An image state outside a dielectric in a pressing field

The image charge is 0.5, and its plane lies β = 1 behind the wall, so v = 0.125/(z + 1). In atomic units H = −½ d²/dz² + V on the continuum z > 0, with a hard wall at 0 and V = −v + 0.01z. Enclose E, the lowest level.

Bounds are rounded outwards (lower ones down, upper ones up), and coefficients so as to lower each tangent and raise the parabola. Gaps and percentages come from the printed numbers.

Near 0, v ≈ 0.125 − 0.125z, and far out v ≈ 0.125/z − 0.125/z². Since V ≥ −0.125/z, the Coulomb level with no nodes, n = 1, gives E ≥ −0.125²/(2·1²) = −1/128. V is convex in 1/z, so it lies above its tangent at z = 4.1, 0.07719 − 0.2489/z. Hence E ≥ 0.07719 − 0.2489²/(2·1²) ≥ 0.04621. V is concave in z², so it lies below the parabola 0.00014 + 0.001179z² that touches at z = 5.5. Its frequency is ω = √0.002358, so E ≤ 0.00014 + 1.5ω ≤ 0.07298.

The positive function ψ = z (z + 16)^(13.92) exp(−0.921z) has
  Hψ/ψ = V − 0.4241205 + 0.051/z + 13.69032/(z + 16) − 89.9232/(z + 16)².
Interval arithmetic shows that this exceeds 0.0624 everywhere, so by Barta's theorem E does too.
Some values, each from the unrounded v:
z | z·v | V | tangent | parabola | Hψ/ψ
0.2 | 0.0208 | −0.102 | −1.17 | 1.87e-4 | 0.231
0.5 | 0.0417 | −0.0783 | −0.421 | 4.35e-4 | 0.0990
1 | 0.0625 | −0.0525 | −0.172 | 0.00132 | 0.0685
3 | 0.0938 | −0.00125 | −0.00578 | 0.0108 | 0.0631
4 | 0.100 | 0.0150 | 0.0150 | 0.0190 | 0.0633
5 | 0.104 | 0.0292 | 0.0274 | 0.0296 | 0.0633
8 | 0.111 | 0.0661 | 0.0461 | 0.0756 | 0.0627
10 | 0.114 | 0.0886 | 0.0523 | 0.118 | 0.0631
30 | 0.121 | 0.296 | 0.0689 | 1.06 | 0.129

Temple's E ≥ ⟨H⟩ − variance/(ρ − ⟨H⟩) needs a floor ρ under all but one level. The tangent at z = 7, with n = 2, gives 0.138 − 0.5858²/(2·2²) ≥ 0.0951. Counting nodes in a staircase below V gives ρ = 0.1335. The trial φ = z (1 + 0.39z)exp(−0.39z) has Hφ = z (0.22815 − 0.0296595z)exp(−0.39z) + Vφ, so ⟨H⟩ ≈ 0.03259 − 0.02334 + 0.05495 = 0.06420, the first term being kinetic, with variance 1.10e-4. Subtracting 1.10e-4/0.0693 gives E ≥ 0.0626.

Lehmann's and Ritz's bounds from z (1 + αz)exp(−αz), with a geometric sequence of α chosen afresh in each row. The moments (uncertified) are Ritz's, and the variance is that of the mixture with the highest Temple bound. Gaps are relative to the last ⟨v⟩.
functions | first α | ratio | ⟨z⟩ | ⟨v⟩ | variance | lower | upper | gap/⟨v⟩ | seconds, given the α
1 | 0.39 | – | 5.49 | 0.0233 | 1.1e-4 | 0.0626 | 0.0643 | 0.071 | 0.008
2 | 0.46 | 1.2 | 5.30 | 0.0236 | 2.4e-5 | 0.06321 | 0.06356 | 0.015 | 0.02
3 | 0.54 | 1.2 | 5.20 | 0.0238 | 6.3e-6 | 0.063315 | 0.063377 | 0.0026 | 0.02
5 | 0.4 | 1.2 | 5.20 | 0.0238 | 3.7e-6 | 0.0633588 | 0.0633640 | 2.2e-4 | 0.02
8 | 0.3 | 1.2 | 5.20 | 0.0238 | 7.0e-9 | 0.063361539 | 0.063361621 | 3.4e-6 | 0.02
12 | 0.2 | 1.2 | 5.20 | 0.0238 | 8.2e-11 | 0.0633616106 | 0.0633616118 | 5.0e-8 | 0.03

So 0.0633616106 ≤ E ≤ 0.0633616118. Half of the variance comes from z < 10 with one function, and from z < 30 with 12. Relative to ⟨v⟩, the earlier lower bounds fall short of the best upper one by 299% (Coulomb), 72% (tangent) and 4.0% (Barta).

Varying β:
β | tangent | parabola | lower | upper
0.35 | 0.04244 | 0.07085 | 0.058787 | 0.058789
0.7 | 0.04455 | 0.07204 | 0.061545 | 0.061547
1 | 0.04621 | 0.07298 | 0.063361 | 0.063362
1.4 | 0.04798 | 0.07405 | 0.065301 | 0.065303
2.8 | 0.0523 | 0.07692 | 0.069804 | 0.069807